O(4) quantum rotors on the face-centred cubic lattice

Each site of the infinite face-centred cubic lattice has a unit vector n with 4 components, whose squared angular momentum L² has levels l(l + 2). A site has 12 neighbours.
H = ½ Σ L_i² − (3/2) Σ_⟨ij⟩ n_i·n_j.
Bound the ground-state energy per site, e.

Bounds are rounded outwards (lower ones down, upper ones up). Gaps come from the printed bounds.

Write the coupling as −9n·γn, where the matrix γ has 1/12 on bonds. Then −1 ≤ γ ≤ 1, and dropping L² gives e ≥ −9. Next give each bond the share |γ_ij| of its ends' kinetic energy. Its ground state is rotation invariant, and there it is |γ_ij| times the pendulum L² − 18 cos θ, with cos θ = n_i·n_j, which is tridiagonal on the zonal harmonics C_l, since cos θ C_l = ((l + 2)C_(l+1) + l C_(l−1))/(2l + 2). Its off-diagonal entries are negative, so putting any positive numbers in place of the C_l bounds it by the least ratio of a row's value to its C_l. Successive ratios C_l/C_(l−1) = 0.574, 0.406, 0.296, 0.222, 0.172, 0.161, 1, 1, … give at least −10.34. The shares add up to ½ per site, so e ≥ −5.170.

Completing a square gives L_i² ≥ div F_i − F_i² for any tangent field F_i. For a matrix B = b(γ), let F_i be the part of (Bn)_i tangent to the sphere, and s = n_i·(Bn)_i. Then L_i² ≥ 3(B_ii − s) + s² − (Bn)_i², and s² − 3s ≥ −9/4. What is left of H is a quadratic form in unit vectors, which its extreme eigenvalue bounds, so
e ≥ (3/2) tr b − 9/8 − ½ max(b² + 18γ),
with the trace taken per site and the maximum over −1 ≤ γ ≤ 1. Closed walks give tr γ² = 12/12² = 1/12, tr γ³ = 48/12³ = 1/36, tr γ⁴ = 540/12⁴, tr γ⁵ = 4320/12⁵ and tr γ⁶ = 42240/12⁶, while tr γ = 0.
b = 3.46 − 2.6γ has tr b = 3.46 and b² + 18γ = 11.9716 + 0.008γ + 6.76γ² ≤ 18.74, so e ≥ −5.305.
b = 4.24 − 2.32γ − 1.73γ² has tr b ≈ 4.09583 and b² + 18γ = 17.9776 − 1.6736γ − 9.288γ² + 8.0272γ³ + 2.9929γ⁴ ≤ 18.049, so e ≥ −4.006.
b = 4.24 − 2.17γ − 1.19γ² − 0.78γ³ has tr b ≈ 4.11917 and b² + 18γ = 17.9776 − 0.4016γ − 5.3823γ² − 1.4498γ³ + 4.8013γ⁴ + 1.8564γ⁵ + 0.6084γ⁶ ≤ 18.01, so e ≥ −3.952.
The spherical model's b = √(18 − 18γ) has tr b ≥ 4.1803 by Gauss quadrature, so e ≥ −3.855, which is the spin-wave energy less 9/8.

From above, independent rotors with |ψ|² = exp(κ cos θ) have ⟨cos θ⟩ = m(κ) = I₂(κ)/I₁(κ) and energy (3/8)κm − 9m². At κ = 7.2, m = 0.80016 and e ≤ −3.601. If |ψ|² is the distribution of the directions of correlated Gaussian vectors, the bound is only −2.791.

The table collects the lower bounds, by the degree of b. Gaps to −3.601 are relative to the best trial state's |e|, 3.601.
method | e ≥ | gap | seconds
single bonds | −5.170 | 44% | –
degree 1 | −5.305 | 47% | 0.004
degree 2 | −4.006 | 11% | 0.005
degree 3 | −3.952 | 9.7% | 0.007
degree 5 | −3.875 | 7.6% | 0.01
degree 8 | −3.858 | 7.1% | 0.05
square root | −3.855 | 7.1% | 0.09
So −3.855 ≤ e ≤ −3.601. Second-order perturbation theory gives −(6 × 9/4)/12 ≈ −1.125, above a trial state. Spin waves give −9 + 3/2 × 4.180 ≈ −2.73, above a trial state.

With N components, the coupling scaled as N(N − 1), and the better lower bound's gap relative to the size of the upper bound:
N | factor | e ≥ (bonds) | e ≥ (square root) | e ≤ | state | gap
2 | 1/6 | −0.923 | −0.772 | −0.693 | product | 11%
3 | 1/2 | −2.640 | −2.045 | −1.887 | product | 8.4%
5 | 5/3 | −8.51 | −6.21 | −5.84 | product | 6.3%
9 | 6 | −29.98 | −21.05 | −20.03 | product | 5.1%
16 | 20 | −98.82 | −67.92 | −65.10 | product | 4.3%
32 | 248/3 | −405.42 | −275.01 | −264.84 | Gaussian | 3.8%